Is the CCSD density matrix that of any state? Tricarbon monoxide (CCCO) with C1–C2 at 2.2 Å, (6e, 6o)

The model geometry is linear, with these bond lengths in Å: C1–C2 1.28; C2–C3 1.30; C3–O 1.15. From there C1–C2 is set to 2.2 Å, the pieces moving rigidly. H is the Coulomb Hamiltonian of 6 electrons in the 6 natural orbitals of a ¹A₁ CASSCF/cc-pVDZ solution, with 10 inner orbitals (7 a₁, 2 b₁, 1 b₂) kept full. This finite model is defined by its integrals in double precision, and its lower bounds say nothing about the continuum.

Orbitals (C2v labels; main atomic weights):
1 (a₁): C1 2sσ
2 (a₁): σ(C1–C2); C1 2p 39%, C2 2p 29%, C2 2s 27%
3 (b₂): π(C1–C2); C1 2p 52%, C2 2p 39%
4 (b₂): π*(C1–C2); C1 2p 49%, C2 2p 40%
5 (a₁): σ*(C1–C2); C1 2p 60%, C2 2s 21%
6 (b₁): C1 2pπ

The determinant Φ with occupations |222000⟩ lies at −187.9939 hartree. E is H's lowest singlet eigenvalue, in millihartree (mEh) from there, and −E will be called the correlation energy. Which positivity conditions do the CCSD moments break, and does that take the CCSD energy below E?

Energy bounds are rounded outwards (lower ones down, upper ones up), and the Hartree–Fock, MP2, CCSD and CCSD(T) energies towards E. The bounds' gaps, and the percentages that follow, come from the printed numbers.

⟨H⟩ is linear in the one- and two-electron density matrices (the moments), so its minimum under conditions that every state obeys is a lower bound, here certified in interval arithmetic. The minimizing moments are called the optimum. With annihilators a, occupations n = a†a and their total N, ⟨B†B⟩ ≥ 0 for any linear combination B of monomials aa (D), a†a† (Q) or a†a (G). For aaa (T1) or a†aa (T2), the three-electron terms cancel in ⟨B†B + BB†⟩ ≥ 0. The moments are spin-invariant, and obey the sum rules ⟨X(N − 6)⟩ = ⟨XS_z⟩ = 0 for X = 1 or a†a.

Full CI (56 ¹A₁ functions) gives a state Ψ with the leading weights |222000⟩ 0.649, |220200⟩ 0.223, |211110⟩ 0.044, |202020⟩ 0.030, |200220⟩ 0.020, |022002⟩ 0.011. Ψ proves E ≤ −196.533 and is numerically exact, so a lower bound's gap to that is its own slack. MP2, CCSD (iterated from the CISD amplitudes) and CCSD(T) are floating-point values for the same H, on the restricted Hartree–Fock solution that Φ relaxes to. Its HOMO–LUMO gap is 0.28 hartree. In mEh from Φ, it lies at −24.630, MP2 at −92.167, CCSD at −185.054 and CCSD(T) at −219.630.

The CCSD moments are symmetrized matrix elements between its left (Λ) and right states. They obey the sum rules and give its energy, but since the two states differ, squares need not be positive. Like the optima, they are uncertified. In this selection, n with no arrow counts both spins, and S is an orbital's spin.
rounded mean of | Ψ | CCSD | DQG+T1+T2 | DQG
n₁ | 1.950 | 1.950 | 1.949 | 1.925
n₂ | 1.839 | 1.868 | 1.829 | 1.828
n₃ | 1.449 | 1.455 | 1.468 | 1.464
n₄ | 0.552 | 0.546 | 0.532 | 0.525
n₅ | 0.157 | 0.130 | 0.165 | 0.169
n₆ | 0.053 | 0.051 | 0.057 | 0.091
a†₄↑a†₄↓a₃↓a₃↑ | −0.418 | −0.413 | −0.409 | −0.389
a†₅↑a†₅↓a₂↓a₂↑ | −0.210 | −0.185 | −0.210 | −0.226
a†₆↑a†₆↓a₁↓a₁↑ | −0.127 | −0.129 | −0.126 | −0.139
S₄·S₅ | −0.035 | −0.045 | −0.037 | −0.033
S₂·S₃ | −0.033 | −0.043 | −0.035 | −0.033

An eigenvalue is the least value of a condition's mean square over B with coefficients of norm 1. For the CCSD moments:
condition | eigenvalue | its operator B
D | −0.028 | 0.51 a₄↓a₃↑ − 0.51 a₄↑a₃↓ + 0.50 a₄↓a₄↑ + 0.39 a₃↓a₃↑ − 0.20 a₅↓a₅↑ + …
Q | −0.028 | 0.52 a†₃↑a†₄↓ − 0.52 a†₃↓a†₄↑ − 0.51 a†₃↑a†₃↓ − 0.40 a†₄↑a†₄↓ + 0.20 a†₂↑a†₂↓ + …
G | −0.046 | 0.50 a†₂↑a₅↑ + 0.50 a†₂↓a₅↓ + 0.41 a†₃↑a₄↑ + 0.41 a†₃↓a₄↓ + 0.21 a†₄↑a₃↑ + …
T1 | −0.034 | 0.52 a₄↓a₃↑a₂↑ − 0.48 a₄↑a₃↓a₂↑ + 0.39 a₅↑a₃↓a₃↑ + 0.24 a₃↓a₃↑a₂↑ + 0.22 a₅↑a₄↓a₄↑ + …
T2 | −0.048 | 0.35 a†₄↓a₅↑a₃↓ + 0.30 a†₅↓a₅↑a₂↓ + 0.30 n₅↑a₂↑ − 0.26 a†₂↓a₅↓a₂↑ − 0.23 a†₄↓a₅↓a₃↑ + …

CCSD violates D, for example on orbitals 3 [π(C1–C2)] and 4 [π*(C1–C2)]. Take B₁ = a₃↓a₃↑, B₂ = a₄↓a₄↑ and B₃ = a₄↓a₃↑.
rounded mean of | Ψ | CCSD
B₁†B₁ = n₃↑n₃↓ | 0.700 | 0.699
B₂†B₂ = n₄↑n₄↓ | 0.252 | 0.244
B₃†B₃ = n₃↑n₄↓ | 0.012 | 0.011
B₁†B₂ = a†₃↑a†₃↓a₄↓a₄↑ | −0.418 | −0.413
B₁†B₃ = n₃↑a†₃↓a₄↓ | −0.003 | −0.076
B₂†B₃ = n₄↓a†₄↑a₃↑ | 0.003 | 0.027
For B = 2B₁ + 3B₂ + 3B₃, the last column gives ⟨B†B⟩ = 4×0.699 + 9×0.244 + 9×0.011 − 12×0.413 − 12×0.076 + 18×0.027 = −0.291, against 0.178 in Ψ.

CCSD violates Q, for example on orbitals 3 [π(C1–C2)] and 4 [π*(C1–C2)]. Take B₁ = a†₄↑a†₄↓, B₂ = a†₃↑a†₃↓ and B₃ = a†₃↑a†₄↓.
rounded mean of | Ψ | CCSD
B₁†B₁ = (1−n₄↑)(1−n₄↓) = 1 − n₄↑ − n₄↓ + n₄↑n₄↓ | 0.700 | 0.698
B₂†B₂ = (1−n₃↑)(1−n₃↓) = 1 − n₃↑ − n₃↓ + n₃↑n₃↓ | 0.252 | 0.244
B₃†B₃ = (1−n₃↑)(1−n₄↓) = 1 − n₃↑ − n₄↓ + n₃↑n₄↓ | 0.012 | 0.011
B₁†B₂ = a₄↓a₄↑a†₃↑a†₃↓ = a†₃↑a†₃↓a₄↓a₄↑ | −0.418 | −0.413
B₁†B₃ = −(1 − n₄↓)a†₃↑a₄↑ | 0.003 | 0.076
B₂†B₃ = −(1 − n₃↑)a†₄↓a₃↓ | −0.003 | −0.027
For B = 2B₁ + 3B₂ − 3B₃, the last column gives ⟨B†B⟩ = 4×0.698 + 9×0.244 + 9×0.011 − 12×0.413 − 12×0.076 + 18×0.027 = −0.295, against 0.178 in Ψ.

CCSD violates G, for example on orbitals 2 [σ(C1–C2)], 3 [π(C1–C2)], 4 [π*(C1–C2)] and 5 [σ*(C1–C2)]. Take B₁ = a†₅↓a₃↓ and B₂ = a†₂↑a₄↑.
rounded mean of | Ψ | CCSD
B₁†B₁ = n₃↓(1−n₅↓) = n₃↓ − n₃↓n₅↓ | 0.681 | 0.679
B₂†B₂ = (1−n₂↑)n₄↑ = n₄↑ − n₂↑n₄↑ | 0.035 | 0.015
B₁†B₂ = a†₃↓a₅↓a†₂↑a₄↑ = a†₂↑a†₃↓a₅↓a₄↑ | 0.105 | 0.117
In the last column the cross term's size exceeds the Cauchy–Schwarz limit √(0.679×0.015) = 0.101. For B = B₁ − 5B₂, ⟨B†B⟩ = 0.679 + 25×0.015 − 10×0.117 = −0.116, against 0.506 in Ψ.

CCSD violates T1, for example on orbitals 3 [π(C1–C2)], 4 [π*(C1–C2)] and 5 [σ*(C1–C2)]. Take B₁ = a₅↑a₄↓a₄↑ and B₂ = a₅↑a₄↑a₃↓ (braces are anticommutators).
rounded mean of | Ψ | CCSD
{B₁†, B₁} = n₄↑n₄↓n₅↑ + (1−n₄↑)(1−n₄↓)(1−n₅↑) = 1 − n₄↑ − n₄↓ − n₅↑ + n₄↑n₄↓ + n₄↑n₅↑ + n₄↓n₅↑ | 0.689 | 0.660
{B₂†, B₂} = n₃↓n₄↑n₅↑ + (1−n₃↓)(1−n₄↑)(1−n₅↑) | 0.001 | −0.002
{B₁†, B₂} = −[n₄↑n₅↑ − (1−n₄↑)(1−n₅↑)]a†₄↓a₃↓ = (1 − n₄↑ − n₅↑)a†₄↓a₃↓ | −0.003 | −0.073
The last column's −0.002 for B₂ is already impossible, and the cross term makes it worse. For B = B₁ + 6B₂, ⟨B†B + BB†⟩ = 0.660 − 36×0.002 − 12×0.073 = −0.288, against 0.689 in Ψ.

CCSD violates T2, for example on orbitals 2 [σ(C1–C2)], 3 [π(C1–C2)] and 4 [π*(C1–C2)]. Take B₁ = a†₂↓a₄↓a₄↑ and B₂ = a†₂↓a₄↓a₃↑.
rounded mean of | Ψ | CCSD
{B₁†, B₁} = (1−n₂↓)n₄↑n₄↓ + n₂↓(1−n₄↑)(1−n₄↓) = n₂↓ − n₂↓n₄↑ − n₂↓n₄↓ + n₄↑n₄↓ | 0.688 | 0.657
{B₂†, B₂} = (1−n₂↓)n₃↑n₄↓ + n₂↓(1−n₃↑)(1−n₄↓) | 0.002 | −0.001
{B₁†, B₂} = [(1−n₂↓)n₄↓ − n₂↓(1−n₄↓)]a†₄↑a₃↑ = −(n₂↓ − n₄↓)a†₄↑a₃↑ | 0.002 | 0.073
The last column's −0.001 for B₂ is already impossible, and the cross term makes it worse. For B = B₁ − 6B₂, ⟨B†B + BB†⟩ = 0.657 − 36×0.001 − 12×0.073 = −0.255, against 0.736 in Ψ.

The lower bounds L are:
conditions | L | gap over −E | seconds
DQ | −728.490 | 271% | 0.03
DQG | −211.482 | 7.6% | 0.04
DQG+T1 | −203.308 | 3.4% | 0.07
DQG+T1+T2 | −198.000 | 0.75% | 0.2
Each comes with an identity ⟨H⟩ − L = a sum of squares, which holds for any moments that obey the sum rules. Split by condition, the certificates found give, in mEh:
certificate | moments | D | Q | G | T1 | T2 | rounding | ⟨H⟩ − L
DQ | Ψ | 239.358 | 292.598 | – | – | – | 0.001 | 531.957
DQ | CCSD | 261.273 | 282.163 | – | – | – | 0.000 | 543.436
DQG | Ψ | 0.532 | 4.035 | 10.381 | – | – | 0.001 | 14.949
DQG | CCSD | 1.257 | 6.334 | 18.837 | – | – | 0.000 | 26.428
DQG+T1 | Ψ | 0.177 | 1.747 | 2.970 | 1.880 | – | 0.001 | 6.775
DQG+T1 | CCSD | 0.369 | 2.307 | 11.061 | 4.517 | – | 0.000 | 18.254
DQG+T1+T2 | Ψ | 0.025 | 0.087 | 0.406 | 0.023 | 0.925 | 0.001 | 1.467
DQG+T1+T2 | CCSD | 0.166 | 0.828 | 4.514 | 0.011 | 7.428 | −0.001 | 12.946

CCSD is at least 11.479 mEh above E (about 5.8% of −E), although no state has its moments. DQG already shows that CCSD(T) is below E, and DQG+T1+T2 puts it at least 21.630 mEh below (about 11% of −E). MP2 is at least 104.366 mEh above E (about 53% of −E).